12 repelling beads joined by 11 springs into a tree

Classical beads a to l move in three dimensions. Each of the springs ab, bc, cd, de, dg, dh, di, dj, dk, dl, ef has the energy r²/2, and each of the 66 pairs of beads adds −ln r, r being their distance. Springs can cross. Enclose the lowest energy E₀.

Bounds are rounded outwards (lower ones down, upper ones up), the best c down, and energies in other dimensions up. Unless stated otherwise, gaps come from the printed bounds.

For any w > 0, −ln r ≥ m(w) − wr²/2 with m = (1 + ln w)/2, and equality at w = 1/r². Giving each pair a weight w leaves Σ m(w) plus a quadratic form in the positions, with the matrix Ω = L − L(w), where L is the springs' graph Laplacian and L(w) that of the weights. So Ω ⪰ 0 proves E₀ ≥ Σ m(w).

Equal weights. The degrees are 1, 2, 2, 8, 2, 1, 1, 1, 1, 1, 1, 1, and det(λ − L) = λ(λ − 1)⁵(λ⁶ − 17λ⁵ + 94λ⁴ − 224λ³ + 235λ² − 95λ + 12). Its lowest nonzero root, 0.2362, must cover the eigenvalue 12w of L(w), so w = 0.01968 (rounded down) and E₀ ≥ −96.63.

Paths. There are 11, 31, 15, 8, 1 pairs at graph distances D = 1, 2, 3, 4, 5. Try w = c/D². By Cauchy–Schwarz a pair's r² is at most D times the sum of r² along a shortest path, so it loads each spring there by c/D, shared equally among such paths. The loads, divided by c, are
cd: 1 + 8/2 + 9/3 + 8/4 + 1/5 = 10.2
de: 1 + 8/2 + 8/3 + 2/4 + 1/5 = 8.3667
bc: 1 + 2/2 + 8/3 + 8/4 + 1/5 = 6.8667
dg dh di dj dk dl: 1 + 7/2 + 2/3 + 1/4 = 5.4167
ef: 1 + 1/2 + 7/3 + 1/4 + 1/5 = 4.2833
ab: 1 + 1/2 + 1/3 + 7/4 + 1/5 = 3.7833
Loads up to 1 keep Ω ⪰ 0, so c ≈ 0.09804. The unrounded c gives m ≈ −0.6612, −1.3543, −1.7598, −2.0475, −2.2706 and E₀ ≥ −94.31. Testing Ω directly allows c = 0.1596, for −78.23.

Free weights. E is convex in the Gram matrix of the beads, so its minimum in 11 dimensions is easy to find, and its unrounded distances give the best w, here rounded down.
pairs | D | r | w | m | r in 3D
ab | 1 | 1.749 | 0.326 | −0.0604 | 1.75
bc | 1 | 2.705 | 0.136 | −0.4976 | 2.72
cd | 1 | 3.798 | 0.0693 | −0.8347 | 3.86
de | 1 | 3.326 | 0.0903 | −0.7023 | 3.40
dg dh di dj dk dl | 1 | 2.096 | 0.227 | −0.2414 | 2.01–2.11
ef | 1 | 1.945 | 0.264 | −0.1659 | 1.96
ac | 2 | 4.454 | 0.0504 | −0.9939 | 4.47
bd | 2 | 6.502 | 0.0236 | −1.3733 | 6.58
ce | 2 | 6.705 | 0.0222 | −1.4038 | 7.18
cg ch ci cj ck cl | 2 | 4.536 | 0.0485 | −1.0131 | 3.67–5.37
df | 2 | 5.271 | 0.0359 | −1.1635 | 5.36
eg eh ei ej ek el | 2 | 3.991 | 0.0627 | −0.8847 | 3.30–4.87
gh gi gj gk gl hi hj hk hl ij ik il jk jl kl | 2 | 3.169 | 0.0995 | −0.6538 | 2.31–4.05
ad | 3 | 8.252 | 0.0146 | −1.6134 | 8.33
be | 3 | 9.316 | 0.0115 | −1.7327 | 9.89
bg bh bi bj bk bl | 3 | 7.048 | 0.0201 | −1.4535 | 6.16–7.99
cf | 3 | 8.557 | 0.0136 | −1.6488 | 9.13
fg fh fi fj fk fl | 3 | 5.735 | 0.0304 | −1.2467 | 5.00–6.75
ae | 4 | 11.030 | 0.00821 | −1.9012 | 11.63
ag ah ai aj ak al | 4 | 8.733 | 0.0131 | −1.6676 | 7.85–9.71
bf | 4 | 11.106 | 0.0081 | −1.9079 | 11.82
af | 5 | 12.790 | 0.00611 | −2.0489 | 13.56
Ω has the diagonal 0.516, 1.374, 1.418, 6.404, 1.228, 0.49, 0.101, 0.101, 0.101, 0.101, 0.101, 0.101, and exact elimination finds only the positive pivots 0.516, 0.494, 0.123, 0.333, 0.423, 0.0005, 0.001, 0.001, 0.0009, 0.0008, 0.0006. So E₀ ≥ −66.90. Weights of 14 digits (0.01 s) give −66.86, and with the best of 150 descents in 3D,
−66.86 ≤ E₀ ≤ −65.71.

Relative to the spring energy, which the virial theorem fixes at 33, the gap is 94% with equal weights, 87% with paths, 38% with the best c and 3.5% with free weights. The relaxed optimum spans 7 dimensions (numerically), with Σx² = 143, 12.0, 5.02, 5.02, 5.02, 5.02, 5.02 along its principal axes. The trial has Σx² = 160, 13.5, 11.3. Of the gap, from unrounded values, 0.1% is the quadratic form Ω, and the tangents lose 99.9%, led by the rows of gh (65.2%), eg (10.0%) and cg (9.2%). The best energies found in 1D (−56.85) and in 2D (−63.83) obey the same bound.